Building a superpotential for a potential that changes its power, one function at a time

In the continuum in three dimensions, H = −∇² + V(r) (ħ = 1, mass ½), with V(r) = 0.5r√(1 + r²). Bound the lowest level E with ℓ = 0 and with ℓ = 1 by factorizing H. Errors are relative to the kinetic energy.

Bounds are rounded outwards (lower ones down, upper ones up). Errors come from the printed numbers, unless stated otherwise; those marked "under" are worst cases, rounded up.

For ℓ = 0 and any φ(r), let A = d/dr − 1/r + φ. On reduced radial functions H = A†A + L, where L = V + φ′ + 2φ/r − φ², so E ≥ inf L (Barta), as A†A ≥ 0. If the solution of Au = 0 has a finite norm and energy, it gives the upper bound ⟨L⟩. Maximizing inf L is a convex problem. Of 33 candidate terms, each step adds the one that does best and can be rounded and proved in interval arithmetic, with near ties going to the shorter formula. A few of the others, picked by rank, are compared with it, using unrounded and uncertified optima. The tables give each step's bounds, L at a few radii, and the time to round and prove the lower bound. Errors are measured from the middle of the node count's interval.

1. Alone, r/√(25 + r²) leaves an error of 6.3%. Using r/(25 + r²) instead would make it 1.4 times as large, and using r e^(−0.04r²) instead would make it 1.6 times as large. With φ = 3.78r/√(25 + r²), L = 0.5r√(1 + r²) + 11.34/√(25 + r²) − 14.2884r²/(25 + r²) − 3.78r²/(25 + r²)^(3/2) ≥ 2.266, tightest at r ≈ 0 and 1.8. Here u = r exp(−3.78√(25 + r²)).
2. Adding r e^(−4r²) removes 39% of the error. That gain would be 97% as large with e^(−2r), 90% with a constant and under 1% with r. With φ = 3.63r/√(25 + r²) + 0.04r e^(−4r²), L = 0.5r√(1 + r²) + 10.89/√(25 + r²) − 13.1769r²/(25 + r²) − 3.63r²/(25 + r²)^(3/2) + 0.12e^(−4r²) − 0.32r²e^(−4r²) − 0.2904r²e^(−4r²)/√(25 + r²) − 0.0016r²e^(−8r²) ≥ 2.292, tightest at r ≈ 1.4. Here u = r exp(0.005e^(−4r²) − 3.63√(25 + r²)).
3. Adding r e^(−0.04r²) removes 78% of the error. That gain would be 96% as large with r, under 1% with 1/√r and under 1% with a constant. With φ = 6r/√(25 + r²) + 0.05r e^(−4r²) − 0.4742r e^(−0.04r²), φ′ = 150/(25 + r²)^(3/2) + 0.05(1 − 8r²)e^(−4r²) + 0.018968(2r² − 25)e^(−0.04r²) and L ≥ 2.3241, tightest at r ≈ 0.65 and 1.9.
4. Adding r e^(−2r) removes 85% of the error. That gain would be 86% as large with r/(0.25 + r²). With φ = 6.514r/√(25 + r²) + 0.007r e^(−4r²) − 0.5854r e^(−0.04r²) + 0.053r e^(−2r), φ′ = 162.85/(25 + r²)^(3/2) + 0.007(1 − 8r²)e^(−4r²) + 0.023416(2r² − 25)e^(−0.04r²) + 0.053(1 − 2r)e^(−2r) and L ≥ 2.332, tightest at r ≈ 1.6.
5. Adding r/(25 + r²) removes 96% of the error. That gain would be 99% as large with r. The term r e^(−4r²) drops out. With φ = 6.786r/√(25 + r²) − 0.4717r e^(−0.04r²) + 0.06244r e^(−2r) − 4.25404r/(25 + r²), φ′ = 169.65/(25 + r²)^(3/2) + 0.018868(2r² − 25)e^(−0.04r²) + 0.06244(1 − 2r)e^(−2r) + 4.25404(5 + r)(r − 5)/(25 + r²)² and L ≥ 2.333311, tightest at r ≈ 0.95 and 1.9.

A validated node count gives 2.33336461 < E < 2.33336462, with a kinetic energy near 1.07.
step | lower | error | upper | error | L(0.2) | L(0.74) | L(1.3) | L(1.9) | L(3) | time
1 | 2.266 | 6.3% | 2.3347 | 0.12% | 2.344 | 2.382 | 2.310 | 2.268 | 2.734 | 20 ms
2 | 2.292 | 3.9% | 2.3376 | 0.40% | 2.345 | 2.307 | 2.295 | 2.327 | 2.958 | 30 ms
3 | 2.3241 | 0.87% | 2.333403 | 0.0036% | 2.3690 | 2.3261 | 2.3346 | 2.3242 | 2.4169 | 50 ms
4 | 2.332 | 0.13% | 2.3333658 | 0.00011% | 2.3390 | 2.3322 | 2.3325 | 2.3331 | 2.3453 | 0.1 s
5 | 2.333311 | 0.0050% | 2.333364627 | under 2×10⁻⁶% | 2.333596 | 2.333362 | 2.333353 | 2.333313 | 2.333339 | 0.1 s

Refitting without one term multiplies the final unrounded error by 1300 (r/√(25 + r²)), 47 (r e^(−0.04r²)), 1100 (r e^(−2r)) and 43 (r/(25 + r²)).

For ℓ = 1, L = V + φ′ + 4φ/r − φ².

1. Alone, r/√(25 + r²) leaves an error of 4.5%. Using r/(25 + r²) instead would make it 2.0 times as large, and using r e^(−0.04r²) instead would make it 2.3 times as large. With φ = 3.7r/√(25 + r²), L = 0.5r√(1 + r²) + 18.5/√(25 + r²) − 13.69r²/(25 + r²) − 3.7r²/(25 + r²)^(3/2) ≥ 3.683, tightest at r ≈ 1.9. Here u = r² exp(−3.7√(25 + r²)).
2. Adding r e^(−0.04r²) removes 37% of the error. That gain would be 92% as large with r. With φ = 5.4r/√(25 + r²) − 0.337r e^(−0.04r²), L = 0.5r√(1 + r²) − 1.685e^(−0.04r²) + 0.02696r²e^(−0.04r²) + 27/√(25 + r²) − 0.113569r²e^(−0.08r²) + 3.6396r²e^(−0.04r²)/√(25 + r²) − 29.16r²/(25 + r²) − 5.4r²/(25 + r²)^(3/2) ≥ 3.713, tightest at r ≈ 0 and 2.2. Here u = r² exp(−5.4√(25 + r²) − 4.2125e^(−0.04r²)).
3. Adding e^(−2r) removes 96% of the error. That gain would be 99% as large with 1/r. With φ = 6.516r/√(25 + r²) − 0.5872r e^(−0.04r²) + 0.02e^(−2r), φ′ = 162.9/(25 + r²)^(3/2) + 0.023488(2r² − 25)e^(−0.04r²) − 0.04e^(−2r) and L ≥ 3.7617, tightest at r ≈ 0.68 and 1.8.

A validated node count gives 3.76387203 < E < 3.76387205, with a kinetic energy near 1.78.
step | lower | error | upper | error | L(0.5) | L(1.2) | L(1.7) | L(2.4) | L(3) | time
1 | 3.683 | 4.5% | 3.7721 | 0.46% | 3.818 | 3.750 | 3.688 | 3.767 | 4.124 | 10 ms
2 | 3.713 | 2.9% | 3.76441 | 0.030% | 3.843 | 3.805 | 3.744 | 3.720 | 3.825 | 50 ms
3 | 3.7617 | 0.12% | 3.7638736 | 0.000088% | 3.7661 | 3.7640 | 3.7620 | 3.7654 | 3.7724 | 90 ms

At step 3 the dual optimum (uncertified), the lowest-energy distribution that these terms can't rule out, puts probabilities 0.0692, 0.9070 and 0.0238 at r ≈ 0.6636, 1.834 and 4.272. Its ⟨r⟩ ≈ 1.81 and ⟨V⟩ ≈ 1.99 compare with the true 1.78 and 1.99.

These factorizations alone put the excitation energy between 1.4283 and 1.4306.